Six quantum particles joined as a tree with three leaves: bounds from springs

Six distinguishable particles of mass 1 move in the two-dimensional continuum at zero total momentum. They are bonded along 15, 16, 24, 34, 45, and H = Σpᵢ²/2mᵢ + Σ_bonds v(r), with ħ = 1. Bound the ground-state energy E for v = ln r and v = r.

Bounds are rounded outwards (lower ones down, upper ones up), and the constants in their formulas in the safe direction. Percentages come from the printed numbers.

If the kinetic energy is at least Σap², with each p conjugate to its bond, then E is at least the sum of the lowest levels e(a) of ap² + v. The naive split divides each particle's 1/2m equally among its bonds. Any springs kr²/2 on the bonds give a split that wastes nothing: if their ground state has ⟨r²⟩ = D on a bond, then a = kD²/2 and p = Σₗ⟨rₗ·r⟩pₗ/⟨r²⟩ (optimized Hall–Post). In the tables D, a and e are rounded down in turn, and sums count each bond of a row. For k = 1 the normal modes' z = ω² solve (z − 1)(z − 3)(z³ − 6z² + 8z − 2) = 0, and are 0.325, 1, 1.46, 3, 4.21, so Σω = ΣD ≈ 6.56.
bonds | naive a | D | a
15 | 1/4 + 1/4 = 1/2 | 1.292438 | 0.835197
16 | 1/4 + 1/2 = 3/4 | 1.358162 | 0.922302
24, 34 | 1/2 + 1/6 = 2/3 | 1.328843 | 0.882911
45 | 1/6 + 1/4 = 5/12 | 1.255256 | 0.787833

For v = ln r, scaling gives e(a) ≥ 0.526508 + (ln a)/2. The best springs obey k ∝ 1/D, solved by iteration (0.05 s) and rounded.
bond | naive e | e at k = 1 | tuned k | D | a | e
15 | 0.1799 | 0.43646 | 0.95 | 1.32687 | 0.83627 | 0.43710
16 | 0.3826 | 0.48606 | 0.87 | 1.45288 | 0.91822 | 0.48384
24 (×2) | 0.3237 | 0.46424 | 0.9 | 1.39821 | 0.87974 | 0.46244
45 | 0.0887 | 0.40727 | 1 | 1.26196 | 0.79627 | 0.41259
Summing over bonds gives E ≥ 1.2986 (naive), 2.25827 (k = 1) and 2.25841 (tuned k). Parabolas α + 0.629 kr²/2 that touch v lie above it, so envelope theory gives Σα + Σω ≤ −1.1403 + 6.3033 × √0.629, and E ≤ 3.8589. A Gaussian with variances sD has ⟨H⟩ ≤ 1.5759/s + 2.5 ln s + 1.0696, so E ≤ 2.4160 at s = 0.63. Write it as exp(−ρ²/4s). Any function of this hyperradius ρ sees at most −0.63036∇² + 5 ln ρ − 4.4285 in 10 dimensions, the operator that reproduces those terms, so E ≤ 2.3757. On a tree, a product of two-body ground states has no cross terms, so E ≤ 5 e(1) ≤ 2.6326, as e(1) ≤ 0.526509. A sum of 50 Gaussians reaches 2.2797 (12 s).
Thus 2.25841 ≤ E ≤ 2.2797. Relative to ⟨T⟩ = 2.5, the three splits fall short by 39%, 0.86% and 0.85%, and the envelope misses by 63%. Tuning the springs closes under 1% of the gap left at k = 1.

For v = r, scaling gives e(a) ≥ 1.73721 a^(1/3). The best springs obey k ∝ 1/√D, solved by iteration (0.04 s) and rounded.
bond | naive e | e at k = 1 | tuned k | D | a | e
15 | 1.3788 | 1.635994 | 0.98 | 1.305791 | 0.835494 | 1.636188
16 | 1.5783 | 1.690999 | 0.95 | 1.392364 | 0.920871 | 1.690124
24 (×2) | 1.5175 | 1.666574 | 0.96 | 1.355313 | 0.881699 | 1.665811
45 | 1.2975 | 1.604465 | 1 | 1.257876 | 0.791126 | 1.606697
Summing over bonds gives E ≥ 7.2896 (naive), 8.264606 (k = 1) and 8.264631 (tuned k). Parabolas α + 0.86 kr²/2 that touch v lie above it, so envelope theory gives Σα + Σω ≤ 2.9979 + 6.4625 × √0.86, and E ≤ 8.9910. A Gaussian with variances sD has ⟨H⟩ ≤ 1.6157/s + 7.2349 √s, so E ≤ 8.2956 at s = 0.584. Functions of its hyperradius see at most −0.64628∇² + 2.3457 ρ in 10 dimensions, so E ≤ 8.2867. On a tree, a product of two-body ground states has no cross terms, so E ≤ 5 e(1) ≤ 8.6861, as e(1) ≤ 1.73722. A sum of 50 Gaussians reaches 8.2685 (2.8 s).
Thus 8.264631 ≤ E ≤ 8.2685. Relative to the best upper bound, the three splits fall short by 12%, 0.047% and 0.047%, and the envelope misses by 8.7%. Tuning the springs closes under 1% of the gap left at k = 1.